Random isotopes in a harmonic triangular lattice: the zero-point energy

Atoms of mass 1 on an infinite triangular lattice move in two dimensions. A spring along the unit vector d costs ½K(d·(x_i − x_j))², with K = 4 to first neighbours (3 springs per atom) and K = 1 to second neighbours (3 springs per atom). Independently, with probability 3/4, each atom has its mass multiplied by 1/2.
Bound the quantum ground-state energy per atom, e, with ħ = 1.

Bounds and ranges, including those in percent, are rounded outwards (lower ends down, upper ends up). Gaps and other percentages come from the printed bounds.

Let ξ = 1 or 2 be the factor on an atom's inverse mass, so that ξ_k = ⟨ξᵏ⟩ = 7/4, 13/4, 25/4, 49/4. With D the force-constant matrix in mass-weighted coordinates, e = ½ tr √D per atom. This is 3.72502 to 3.72528 if every ξ = 1, and 5.26797 to 5.26834 if every ξ = 2. It is jointly concave in the ξ's and, as a trace norm, jointly convex in their square roots. By Jensen's inequality, the uniform crystal with ξ = 7/4 gives e ≤ 4.9281, and that with ξ = 1.717 ≤ ⟨√ξ⟩² gives e ≥ 4.8810. The latter is also the energy of two pure domains, up to rounding, and in that form e ≥ 1/4 × 3.72502 + 3/4 × 5.26797 ≥ 4.8822.

At most μ₀ = 2 modes per atom can have ω > 0. The moments μ_k = tr Dᵏ per atom are sums over closed walks on the atoms. Staying has the matrix weight Σ K ddᵀ/m, and stepping along a spring −K ddᵀ/m. Using one atom j times brings a factor ξ_j:
μ₁ = 30ξ₁ = 105/2
μ₂ = 450ξ₂ + 102ξ₁² = 14199/8
μ₃ = 6750ξ₃ + 4590ξ₁ξ₂ − (237/2)ξ₁³ = 8660229/128
μ₄ = 101250ξ₄ + 91800ξ₁ξ₃ + 47442ξ₂² + 210ξ₁²ξ₂ + (2499/2)ξ₁⁴ ≈ 2759290

Now 2e sums ω over the modes, and μ_k sums ω²ᵏ. By Hölder's inequality, e ≤ ½√(μ₀μ₁) ≤ 5.1235 and e ≥ ½√(μ₁³/μ₂) ≥ 4.5146. Polynomials that are nonnegative for ω ≥ 0 and have no odd power beyond ω, summed over the modes, do better:
(ω − 4)²(ω − 6)²(ω² + 20ω + 124) = ω⁶ − 128ω⁴ + 9328ω² − 48000ω + 71424 ≥ 0, so 96000e ≤ 71424μ₀ + 9328μ₁ − 128μ₂ + μ₃, or e ≤ 4.9276.
ω(ω − 5)²(ω − 6)²(151ω³ + 3322ω² + 26431ω + 79860) = 151ω⁸ − 19322ω⁶ + 970471ω⁴ − 28919700ω² + 71874000ω ≥ 0, so 143748000e ≥ 28919700μ₁ − 970471μ₂ + 19322μ₃ − 151μ₄, or e ≥ 4.7754.

Such polynomials with n double roots need the moments up to μ_2n, and the best roots are Gauss nodes. The moments are exact, from an expansion in the fluctuations of ξ with the listed number of terms.
n | μ_2n/μ_(2n−1) | terms | e ≥ | e ≤ | gap/upper bound | seconds from n − 1 to n
2 | 40.8 | 3618 | 4.800 | 4.923 | 2.5% | 0.009
3 | 43.7 | 44478 | 4.852 | 4.898 | 0.94% | 0.07
4 | 45.1 | 494286 | 4.8691 | 4.8905 | 0.44% | 1
The moments haven't caught up with the lower bound from uniform crystals, and 4.8822 ≤ e ≤ 4.8905.

The random mixture lies at most 0.17% above two pure domains. At other probabilities, with n = 3 or the domains for the lower bound:
probability | μ₁ | μ₂ | e ≥ | e ≤ | excess over domains
0.1 | 33 | 708.42 | 3.8793 (domains) | 3.8934 | at most 0.37%
0.25 | 37.5 | 946.875 | 4.1107 (domains) | 4.1269 | at most 0.40%
0.5 | 45 | 1354.5 | 4.4964 (domains) | 4.5136 | at most 0.39%
0.9 | 57 | 2033.22 | 5.1136 (domains) | 5.1262 | at most 0.25%